The order of the levels of a Molière-type screened nucleus

In the continuum in three dimensions, H = −½∇² + V(r) in atomic units, with V(r) = −50(0.35e^(−r) + 0.55e^(−4r) + 0.1e^(−20r))/r. A level's label starts with its number of radial nodes plus ℓ + 1. In what order do the lowest levels come, and how short a proof does each step have?

Bounds are rounded outwards (lower ones down, upper ones up), and each staircase's heights away from the curve that it bounds, sometimes with an extra margin. Gaps between levels come from the printed numbers.

At a fixed energy ε, w = √r times the radial function obeys w″ = Qw in the variable ln r, with Q = (ℓ + ½)² + 2r²(V − ε). By Sturm's theorem its zeros count the sector's levels below ε, and raising Q can only remove zeros. So a staircase above Q can prove that one level is below ε, and a staircase below Q that the next is above. The table lists consecutive levels from a validated integration, with the running number of states, not counting spin. It then gives the gap to the next level, between the middles of their intervals and relative to the lower one's binding energy, a separating ε, and the fewest steps found for the two staircases, with at most 60 each and round radii.

level | E between | states | gap | ε | steps
1s | −1053 and −1052 | 1 | 84% | −434 | 5 + 4
2s | −168.80 and −168.79 | 2 | 4.9% | – | none found
2p | −160.45 and −160.44 | 5 | 77% | −99 | 7 + 6
3s | −37.51 and −37.50 | 6 | 9.5% | – | none found
3p | −33.94 and −33.93 | 9 | 19% | −31 | 52 + 15
3d | −27.48 and −27.47 | 14 | 73% | −18 | 8 + 10
4s | −7.555 and −7.554 | 15 | 19% | – | none found
4p | −6.140 and −6.139 | 18 | 41% | −4.4 | 27 + 31
4d | −3.625 and −3.624 | 23 | – | – | –

Three of these pairs of staircases are written out below. On a step of height ±k², let a be k times its length in ln r. Then y = w′/w becomes k(y + k tanh a)/(k + y tanh a) for +k², and k(y − k tan a)/(k + y tan a) for −k². A finite first step starts w at y = k, and the last step adds a zero if it's entered with y < −k. A wall is an infinitely high step, which starts w at zero or ends the count. Each row gives the radius where a step ends, its height (proved in interval arithmetic), a, the new y and the zeros so far. The proof itself uses unrounded a and y.

For 1s < −434, Q = 0.25 + 868r² − 35r e^(−r) − 55r e^(−4r) − 10r e^(−20r), and a staircase above Q must give at least one zero:
r | height | a | y | zeros
0.0072 | 0.26 | – | 0.5099 | 0
0.017 | −0.4 | 0.5434 | 0.08601 | 0
0.066 | −1.07 | 1.403 | −4.040 | 0
0.135 | 7.53 | 1.964 | 3.375 | 1
∞ | wall | – | – | 1

For 2s > −434, Q = 0.25 + 868r² − 35r e^(−r) − 55r e^(−4r) − 10r e^(−20r), and a staircase below Q must give at most one zero:
r | height | a | y | zeros
0.00215 | 0.04 | – | 0.2000 | 0
0.0079 | −0.46 | 0.8826 | −0.4599 | 0
0.1 | −1.77 | 3.377 | −0.8495 | 1
∞ | 1.94 | – | k ≈ 1.393 | 1

For 2p < −99, Q = 2.25 + 198r² − 35r e^(−r) − 55r e^(−4r) − 10r e^(−20r), and a staircase above Q must give at least one zero:
r | height | a | y | zeros
0.028 | 2.26 | – | 1.503 | 0
0.05 | −0.08 | 0.1640 | 0.7749 | 0
0.075 | −1.35 | 0.4711 | 0.1367 | 0
0.155 | −2.29 | 1.099 | −2.401 | 0
0.205 | −0.27 | 0.1453 | −7.649 | 0
0.34 | 11.87 | 1.743 | 4.051 | 1
∞ | wall | – | – | 1

For 3s > −99, Q = 0.25 + 198r² − 35r e^(−r) − 55r e^(−4r) − 10r e^(−20r), and a staircase below Q must give at most two zeros:
r | height | a | y | zeros
0.0019 | 0.06 | – | 0.2449 | 0
0.006 | −0.33 | 0.6606 | −0.1513 | 0
0.014 | −1.03 | 0.8599 | −1.608 | 0
0.052 | −3.45 | 2.437 | −0.01737 | 1
0.26 | −4.83 | 3.537 | −0.9380 | 2
∞ | 1.54 | – | k ≈ 1.241 | 2

For 3d < −18, Q = 6.25 + 36r² − 35r e^(−r) − 55r e^(−4r) − 10r e^(−20r), and a staircase above Q must give at least one zero:
r | height | a | y | zeros
0.065 | 6.26 | – | 2.502 | 0
0.105 | 1.34 | 0.5551 | 1.476 | 0
0.14 | −0.58 | 0.2191 | 0.9128 | 0
0.18 | −1.78 | 0.3353 | 0.3617 | 0
0.35 | −2.71 | 1.095 | −1.985 | 0
0.48 | 0.28 | 0.1671 | −5.009 | 0
0.84 | 17.36 | 2.332 | 5.121 | 1
∞ | wall | – | – | 1

For 4s > −18, Q = 0.25 + 36r² − 35r e^(−r) − 55r e^(−4r) − 10r e^(−20r), and a staircase below Q must give at most three zeros:
r | height | a | y | zeros
0.0017 | 0.08 | – | 0.2828 | 0
0.0047 | −0.21 | 0.4660 | 0.03995 | 0
0.0095 | −0.66 | 0.5717 | −0.4679 | 0
0.0185 | −1.45 | 0.8025 | −2.867 | 0
0.056 | −4.14 | 2.254 | −0.1337 | 1
0.084 | −5.66 | 0.9646 | −3.880 | 1
0.46 | −9.41 | 5.216 | 0.5115 | 3
0.59 | −6.32 | 0.6257 | −1.138 | 3
0.75 | −1.73 | 0.3156 | −2.184 | 3
∞ | 6.04 | – | k ≈ 2.458 | 3